Weighted cluster bounds for the Hubbard model with correlated hopping on the triangular lattice at n = 1

Spin-½ electrons move on an infinite two-dimensional lattice. The bond vectors, in the lattice basis, are (1,0), (0,1), (1,1). Each site has six bonds.

  H = Σ_bonds [−t T_ij + κ(X_ij + X_ji)] + Σ_sites U d_i,

with T_ij = Σ_σ (c†_iσ c_jσ + h.c.), n_i = n_i↑ + n_i↓, d_i = n_i↑ n_i↓ and X_ij = Σ_σ (c†_iσ c_jσ + h.c.) n_i,−σ. Here t = 1, κ = 0.4 and U = 1. There is n = 1 electron per site, and e is the ground-state energy per site. How well do clusters of 2 to 8 sites bound e from below?

Bounds are rounded outwards (lower ones down, upper ones up), and levels are rounded down unless marked “about”. Unless stated otherwise, gaps and percentages come from the printed numbers.

Single bonds. Sharing each site's terms equally among its bonds writes H as a sum of two-site operators h.
  3 per cell: h = −T_12 + 0.4(X_12 + X_21) + (1/6)(d_1 + d_2). Its covalent and even ionic singlets form [[0, −1.2], [−1.2, 1/6]]. With N = 0 to 4 electrons the lowest levels are 0, −1, −1.1196, −1/30 and 1/3.
A bond holds N = 2 on average, and that level lies on the levels' lower convex hull, so e ≥ 3 × [−1.1196] = −3.3588.

Upper bounds come from trial states. Uncorrelated sites, filled at random so as to minimize just the on-site terms, have energy 0. A Hartree–Fock state with no appreciable local spins and about equal densities on all sites gives e ≤ −0.9358. Separate strips holding 5/6 of the bonds, in matrix-product states of bond dimension 50, give e ≤ −0.7854. A gap is the distance from a lower bound to −0.9358, relative to the energy 0.9358 gained over the uncorrelated sites.

Anderson's clusters. Averaging a ground state over the lattice's symmetries keeps its energy and gives equivalent terms equal means. So if a cluster operator h has the same total coefficient, for each type of term, as one cell of H − μ Σ n_i, then e − μ = ⟨h⟩, which is at least the lowest level λ of h over all sectors of particle number and Sᶻ. Each bound has its own best μ, and a cluster's means refer to a mixture of the lowest states of h with the right density. The table gives the lower bound on e when each total is shared equally, and when the shares are optimized. Sites are named by position, so 10 is the site at (1,0).
row | sites | shape | bonds | largest sector | equal weights | optimized | gap | seconds
(a) | 00 01 11 | triangle | 3 | 9 | −1.9451 | −1.9451 | 108% | <0.1
(b) | 00 01 10 11 | two triangles | 5 | 36 | −1.7493 | −1.4737 | 57% | <0.1
(c) | 00 01 02 11 12 | three triangles | 7 | 100 | −1.5816 | −1.4008 | 50% | 0.2
(d) | 00 01 02 11 12 22 | four triangles | 9 | 400 | −1.6177 | −1.3719 | 47% | 0.4
(e) | 00 01 10 11 12 21 | four triangles | 9 | 400 | −1.5726 | −1.3721 | 47% | 1
(f) | 00 01 10 11 12 21 22 | six triangles | 12 | 1225 | −1.4166 | −1.2383 | 32% | 1
(g) | 00 01 02 10 11 12 21 22 | seven triangles | 14 | 4900 | −1.4132 | −1.2137 | 30% | 14
With equal weights (d) loses to some smaller cluster. Optimized, (c) with 5 sites beats every equal-weight row.

Number the sites as listed, from 1. Row (b) has bonds 12 13 14 24 34. Its optimized weights, at μ = 2.34, round to
  h = −2.65(T_12 + T_13 + T_24 + T_34)/4 − 0.35 T_14 + 1.29(X_12 + X_13 + X_42 + X_43)/4 − 0.05(X_14 + X_41)/2 + 1.16(X_21 + X_24 + X_31 + X_34)/4 + 0.18(d_1 + d_4)/2 + 0.82(d_2 + d_3)/2 − 1.34(n_1 + n_4)/2 − (n_2 + n_3)/2.
With 0, 1, 2, … electrons the lowest levels are about 0.00, −2.11, −3.67, −3.813, −3.815, −3.811, −3.812, −3.60, −3.68. The proved minimum gives e ≥ −3.8148 + 2.34 = −1.4748. A separate certificate, not shown, has less rounded coefficients, and its own minimum over all particle numbers gives −1.4737.

Row (c) has bonds 12 14 23 24 25 35 45. Its optimized weights, at μ = 2.09, round to
  h = −0.97(T_12 + T_23)/2 − 0.53(T_14 + T_35)/2 − (T_24 + T_25)/2 − 0.5 T_45 + 0.25(X_12 + X_32)/2 + 0.23(X_14 + X_35)/2 + 0.73(X_21 + X_23)/2 + 0.4(X_24 + X_25)/2 + 0.28(X_41 + X_53)/2 + 0.17(X_42 + X_52)/2 + 0.34(X_45 + X_54)/2 + 0.19(d_1 + d_3)/2 + 0.28 d_2 + 0.53(d_4 + d_5)/2 − 0.23(n_1 + n_3)/2 − 0.95 n_2 − 0.91(n_4 + n_5)/2.
The levels are about 0.00, −1.92, −3.23, −3.41, −3.487, −3.497, −3.499, −3.44, −3.41, −3.17, −3.18. The proved minimum gives e ≥ −3.4988 + 2.09 = −1.4088. A separate certificate with less rounded coefficients gives −1.4008.

Row (d) has bonds 12 14 23 24 25 35 45 46 56. Its optimized weights, at μ = 2.1, round to
  h = −1.73(T_12 + T_14 + T_23 + T_35 + T_46 + T_56)/6 − 1.27(T_24 + T_25 + T_45)/3 + 0.91(X_12 + X_14 + X_32 + X_35 + X_64 + X_65)/6 + 1.08(X_21 + X_23 + X_41 + X_46 + X_53 + X_56)/6 + 0.41(X_24 + X_25 + X_42 + X_45 + X_52 + X_54)/6 + 0.18(d_1 + d_3 + d_6)/3 + 0.82(d_2 + d_4 + d_5)/3 − 0.4(n_1 + n_3 + n_6)/3 − 1.7(n_2 + n_4 + n_5)/3.
The levels are about 0.00, −1.63, −2.95, −3.20, −3.438, −3.470, −3.472, −3.451, −3.472, −3.37, −3.35, −3.21, −3.20. The proved minimum gives e ≥ −3.4721 + 2.1 = −1.3721. A separate certificate with less rounded coefficients gives −1.3719.

Row (f) has bonds 12 13 14 24 25 34 36 45 46 47 57 67. In its certificate, at μ = 1.83, h is the sum over rows of the coefficient times the average of the operators.
operators | equal share | mean at equal shares (uncertified) | optimized coefficient, rounded
T_ij, total −3:
  T_12, T_13, T_25, T_36, T_57, T_67 | 1/2 | 0.94 | −0.21
  T_14, T_24, T_34, T_45, T_46, T_47 | 1/2 | 0.71 | −2.79
d_i, total 1:
  d_1, d_2, d_3, d_5, d_6, d_7 | 6/7 | 0.29 | 0.32
  d_4 | 1/7 | 0.07 | 0.68
X_ij, total 2.4:
  X_12, X_13, X_21, X_25, X_31, X_36, X_52, X_57, X_63, X_67, X_75, X_76 | 1/2 | 0.42 | 0.13
  X_14, X_24, X_34, X_54, X_64, X_74 | 1/4 | 0.32 | 0.06
  X_41, X_42, X_43, X_45, X_46, X_47 | 1/4 | 0.18 | 2.21
n_i, total −1.83:
  n_1, n_2, n_3, n_5, n_6, n_7 | 6/7 | 1.06 | −0.39
  n_4 | 1/7 | 0.62 | −1.44
The levels are about 0.00, −2.10, −2.78, −2.87, −2.96, −3.01, −3.069, −3.068, −3.068, −3.066, −3.064, −3.043, −3.029, −2.68, −2.66. The proved minimum gives e ≥ −3.0687 + 1.83 = −1.2387. A separate certificate with less rounded coefficients gives −1.2383. Equal weights let ⟨n_1⟩ exceed ⟨n_4⟩ by 0.44, and the optimum brings both to about 1.00.

Reweighting (f) gains 0.1783, or 37% of its gap at equal weights. By the unrounded bounds of separate runs, reweighting only T_ij gives 36% of that gain, only X_ij gives 28%, only n_i gives 22% and only d_i gives 16%. Reweighting all but T_ij gives 43%, all but X_ij gives 54%, all but n_i gives 64% and all but d_i gives 96%.

The gap 0.3025 of (f) splits among the terms of H by the difference of their uncertified means:
term | coefficient per site | mean in the bound | in the best trial state | part of the gap
T_ij | −3 | 0.80864 | 0.65880 | 0.450
d_i | 1 | 0.21797 | 0.25000 | 0.032
X_ij | 2.4 | 0.40403 | 0.32940 | −0.179

Result: −1.2137 ≤ e ≤ −0.9358, a gap of 30%. The lower bound comes from row (g), by a separate certificate that is not shown.